Ising model on the chain: how to share the energy among clusters

The infinite chain has a site at every integer x, and R is the distance between two sites. Each site has a spin σ = ±1, and H = Σ J σᵢσⱼ − Σ h σᵢ, counting each pair once, with couplings labelled by symmetry class.

class | R² | example | pairs per site
1 | 1 | 0 to 1 | 1
2 | 4 | 0 to 2 | 1

Bound the ground-state energy per site, E₀, for (J₁, J₂, h) = (2, 1, 3), (10, 2, 11) and (−10, 7, 4).

With spatial averages M = ⟨σ⟩ and C = ⟨σᵢσⱼ⟩, the energy per site is E = J₁C₁ + J₂C₂ − hM. If a cluster's energy ε averages to E over its symmetry images, then E₀ ≥ min ε. Equal shares divide each coefficient by the number of such terms in the cluster. Optimized shares, from a linear program, move weight between terms that are congruent under the lattice's symmetries. Consistent marginals also allow differences of congruent products that are not in H, which average to zero too. Every bound is checked exactly on all states. The clusters need not be nested, and a site's letter also stands for its value.

sites | cluster | terms in M, C₁, C₂ | states up to symmetry
4 | a at −1, b at 0, c at 1, d at 2 | 4, 3, 2 | 10
5 | a at −1, b at 0, c at 1, d at 2, e at 3 | 5, 4, 3 | 20
7 | a at −2, b at −1, c at 0, d at 1, e at 2, f at 3, g at 4 | 7, 6, 5 | 72
9 | a at −3, b at −2, c at −1, d at 0, e at 1, f at 2, g at 3, k at 4, l at 5 | 9, 8, 7 | 272
11 | a at −4, b at −3, c at −2, d at −1, e at 0, f at 1, g at 2, k at 3, l at 4, m at 5, o at 6 | 11, 10, 9 | 1056

The 4-site cluster can be checked by hand. The table below lists its states up to symmetry, with their sums of the terms in M, C₁, C₂, and their energies.
For (2, 1, 3), equal shares for (M, C₁, C₂) are (−3/4, 2/3, 1/2), which gives ε₁ ≥ −13/6. Adding (1/12)(a + d) − (1/12)(b + c), which averages to 0, gives ε₁′ ≥ −2.
For (10, 2, 11), equal shares are (−11/4, 10/3, 1), which gives ε₂ ≥ −53/6. Adding (5/12)(a + d) − (5/12)(b + c), which averages to 0, gives ε₂′ ≥ −8.
For (−10, 7, 4), equal shares are (−1, −10/3, 7/2), which gives ε₃ ≥ −31/3. Adding (5/6)(ab + cd) − (5/3)bc, which averages to 0, gives ε₃′ ≥ −7.

abcd | sums of its terms | 12ε₁ | 3ε₁′ | 12ε₂ | 3ε₂′ | 6ε₃ | ε₃′
++++ | 4, 3, 2 | 0 | 0 | 12 | 3 | −42 | −7
+++− | 2, 1, 0 | −10 | −3 | −26 | −9 | −32 | −7
++−+ | 2, −1, 0 | −26 | −6 | −106 | −24 | 8 | 3
++−− | 0, 1, −2 | −4 | −1 | 16 | 4 | −62 | −7
+−+− | 0, −3, 2 | −12 | −3 | −96 | −24 | 102 | 17
+−−+ | 0, −1, −2 | −20 | −4 | −64 | −11 | −22 | −7
+−−− | −2, 1, 0 | 26 | 7 | 106 | 29 | −8 | −3
−++− | 0, −1, −2 | −20 | −6 | −64 | −21 | −22 | −7
−+−− | −2, −1, 0 | 10 | 2 | 26 | 4 | 32 | 7
−−−− | −4, 3, 2 | 72 | 18 | 276 | 69 | 6 | 1

For (2, 1, 3), take σ = −1 only where x ≡ 0 mod 3 (3-site cell). Its moments (M, C₁, C₂) are (1/3, −1/3, −1/3), so E₀ ≤ −2. The table gives a lowest state of each cluster under equal shares, and its lower bounds. Gaps, in brackets, are relative to the ordering energy (a uniformly random configuration’s energy minus this one’s), 2. Consistent marginals gain nothing over optimized shares on these clusters.

sites | lowest state | equal | optimized
4 | ++−+ | −13/6 (8.3%) | −2
5 | ++−++ | −32/15 (6.7%) | −2
7 | ++−++−+ | −226/105 (7.6%) | −2
9 | +−++−++−+ | −15/7 (7.1%) | −2
11 | ++−++−++−++ | −346/165 (4.8%) | −2

So E₀ = −2. On 4 sites equal shares pick ++−+, which, averaged over the cluster's symmetries, gives ⟨b⟩ = 0 but ⟨a⟩ = 1, although these are congruent.

For (10, 2, 11), take σ = −1 only where x ≡ 0 mod 2 (2-site cell). Its moments are (0, −1, 1), so E₀ ≤ −8. Gaps, in brackets, are relative to the ordering energy, 8. Consistent marginals gain nothing over optimized shares on these clusters.

sites | lowest state | equal | optimized
4 | ++−+ | −53/6 (10%) | −8
5 | +−+−+ | −51/5 (28%) | −8
7 | +−+−+−+ | −67/7 (20%) | −8
9 | +−+−+−+−+ | −83/9 (15%) | −8
11 | +−+−+−+−+−+ | −9 (13%) | −8

So E₀ = −8.

For (−10, 7, 4), take σ = +1 everywhere. Its moments are (1, 1, 1), so E₀ ≤ −7. Gaps, in brackets, are relative to the ordering energy, 7. Consistent marginals gain nothing over optimized shares on these clusters.

sites | lowest state | equal | optimized
4 | ++−− | −31/3 (48%) | −7
5 | +++−− | −122/15 (16%) | −7
7 | +++−−++ | −971/105 (32%) | −7
9 | +++++−−++ | −74/9 (17%) | −7
11 | +++−−++−−++ | −845/99 (22%) | −7

So E₀ = −7. On 4 sites equal shares pick ++−−, which gives ⟨bc⟩ = −1 but ⟨ab⟩ = 1.

The linear programs for the two largest clusters took 0.2 s on 9 sites and 5 s on 11 sites.